Lowest level of a polyomino of 13 squares with repulsive and attractive walls

· A B · ·
C D E F G
H I J · ·
K L M · ·

In the union of these 13 unit squares, a particle has the energy ∫|∇ψ|² + ∮αψ², so that ∂ψ/∂n + αψ = 0 on the boundary. Here α = −1.5 along the top of C, the left of A and the bottom of FG; and α = 3 on every other wall. Bound the lowest eigenvalue λ, in the continuum, and decide its sign. Also bound s = ∫ψ² over the walls with α = −1.5, for the normalized ground state.

Bounds are rounded outwards (lower ones down, upper ones up). Gaps and the bounds on s come from the printed numbers.

A constant ψ gives λ ≤ (3×14 − 1.5×4)/13 = 36/13. Along a straight run of squares, the energy per unit probability is at least the lowest level of an interval with the same length and end coefficients.

direction | runs | length | α at the ends | level ≥
along x | AB | 2 | −1.5, 3 | −2.243
along x | CDEFG | 5 | 3, 3 | 0.308
along x | HIJ, KLM | 3 | 3, 3 | 0.741
along y | ADIL, BEJM | 4 | 3, 3 | 0.455
along y | CHK | 3 | −1.5, 3 | −2.250
along y | F, G | 1 | −1.5, 3 | −2.081

No square's two runs are cheaper than C's, so slicing gives λ ≥ −1.942.

From above, try a piecewise bilinear ψ with these corner values:

 ·  1  0  0  ·  ·
 1  2  1  2  3  1
 0  1  1  4 18  7
 0  0  1  0  ·  ·
 0  0  0  0  ·  ·

Summed over A to M, ∫|∇ψ|² = (12 + 16 + 12 + 4 + 34 + 940 + 996 + 4 + 4 + 46 + 0 + 4 + 4)/6 = 346 and ∫ψ² = (42 + 28 + 42 + 58 + 160 + 2068 + 2370 + 4 + 22 + 100 + 0 + 4 + 4)/36 = 817/6. The integral of ψ² is 925/3 where α = −1.5 and 37 where α = 3. So λ ≤ −33/817 ≤ −0.04039.

Hersch's method gives each shared edge its own number p, and adds p∫ψ² over that edge to the energy on one side and −p∫ψ² on the other, which changes nothing in total. Each square then separates into intervals with these Robin coefficients at their ends (α at walls), and λ is at least the lowest square's level. The table gives each interval's two coefficients and its ground state, with rounded constants and coordinates measured within the square, and adds up the exact levels, each rounded down.

square | x ends: ground state | y ends: ground state | level ≥
A | (−1.5, −0.6): cosh(1.72(1−x) − 0.37) | (0.5, 3): sin(1.45(1−y) + 0.45) | −2.945 + 2.107 = −0.838
B | (0.6, 3): sin(1.49(1−x) + 0.46) | (−1.7, 3): sinh(1.67(1−y) + 0.63) | 2.225 − 2.775 = −0.550
C | (3, 0.1): sin(1.25x + 0.40) | (0.9, −1.5): cosh(1.54y + 0.67) | 1.573 − 2.362 = −0.789
D | (−0.1, −0.3): cosh(0.652x − 0.15) | (0.4, −0.5): cosh(0.557y + 0.90) | −0.426 − 0.311 = −0.737
E | (0.3, −1.8): cosh(1.86x + 0.16) | (1.8, 1.7): cos(1.64y − 0.83) | −3.474 + 2.679 = −0.795
F | (1.8, 0.1): sin(1.11x + 0.55) | (−1.5, 3): sinh(1.44(1−y) + 0.52) | 1.229 − 2.081 = −0.852
G | (−0.1, 3): sin(1.12(1−x) + 0.36) | (−1.5, 3): sinh(1.44(1−y) + 0.52) | 1.262 − 2.081 = −0.819
H | (3, −0.7): sin(0.336x + 0.11) | (0.8, −0.9): cosh(0.920y + 1.3) | 0.112 − 0.847 = −0.735
I | (0.7, −1): cosh(1.05x + 0.80) | (1.3, −0.4): sin(0.539y + 0.39) | −1.103 + 0.290 = −0.813
J | (1, 3): sin(1.63(1−x) + 0.50) | (1.5, −1.8): cosh(1.81y + 1.2) | 2.642 − 3.273 = −0.631
K | (3, −1): sinh(0.781x + 0.27) | (3, −0.8): sinh(0.340y + 0.11) | −0.610 − 0.116 = −0.726
L | (1, 0.1): cos(0.929x − 0.82) | (3, −1.3): sinh(1.20y + 0.43) | 0.863 − 1.449 = −0.586
M | (−0.1, 3): sin(1.12(1−x) + 0.36) | (3, −1.5): sinh(1.44y + 0.52) | 1.262 − 2.081 = −0.819

Hence λ ≥ −0.852, set by F. Subdividing tightens this. Each row below uses the optimal p on its grid for the lower bound, and Rayleigh–Ritz with piecewise biquadratic functions for the upper one. The best trial state's kinetic energy is 3.34. Graded parts grow as 1:3:5:… from both ends.

parts per side | numbers p | functions | lower | upper | gap/kinetic energy | time
1 | 17 | 71 | −0.829 | −0.614 | 6.4% | 8 ms
2 equal | 86 | 245 | −0.764 | −0.664 | 3.0% | 30 ms
4 graded | 380 | 905 | −0.713 | −0.685 | 0.84% | 40 ms
8 graded | 1592 | 3473 | −0.6967 | −0.6894 | 0.22% | 0.1 s
16 graded | 6512 | 13601 | −0.6920 | −0.6901 | 0.057% | 0.5 s

The attraction pulls λ below zero, which the bilinear trial state is the first to prove.

If α = −1.5 is changed to β, the old ground state shows that the new level is at most −0.6901 + (β + 1.5)s.

β | lower | upper | hence
−2.25 | −3.5230 | −3.5196 | s ≤ 3.78
−1.65 | −1.1755 | −1.1722 | s ≤ 3.24
−1.35 | −0.2570 | −0.2537 | s ≥ 2.88
−0.75 | 0.73359 | 0.73460 | s ≥ 1.89

The best biquadratic trial state has s = 3.07, with 99.2% along the bottom of FG, 0.4% along the left of A and 0.4% along the top of C.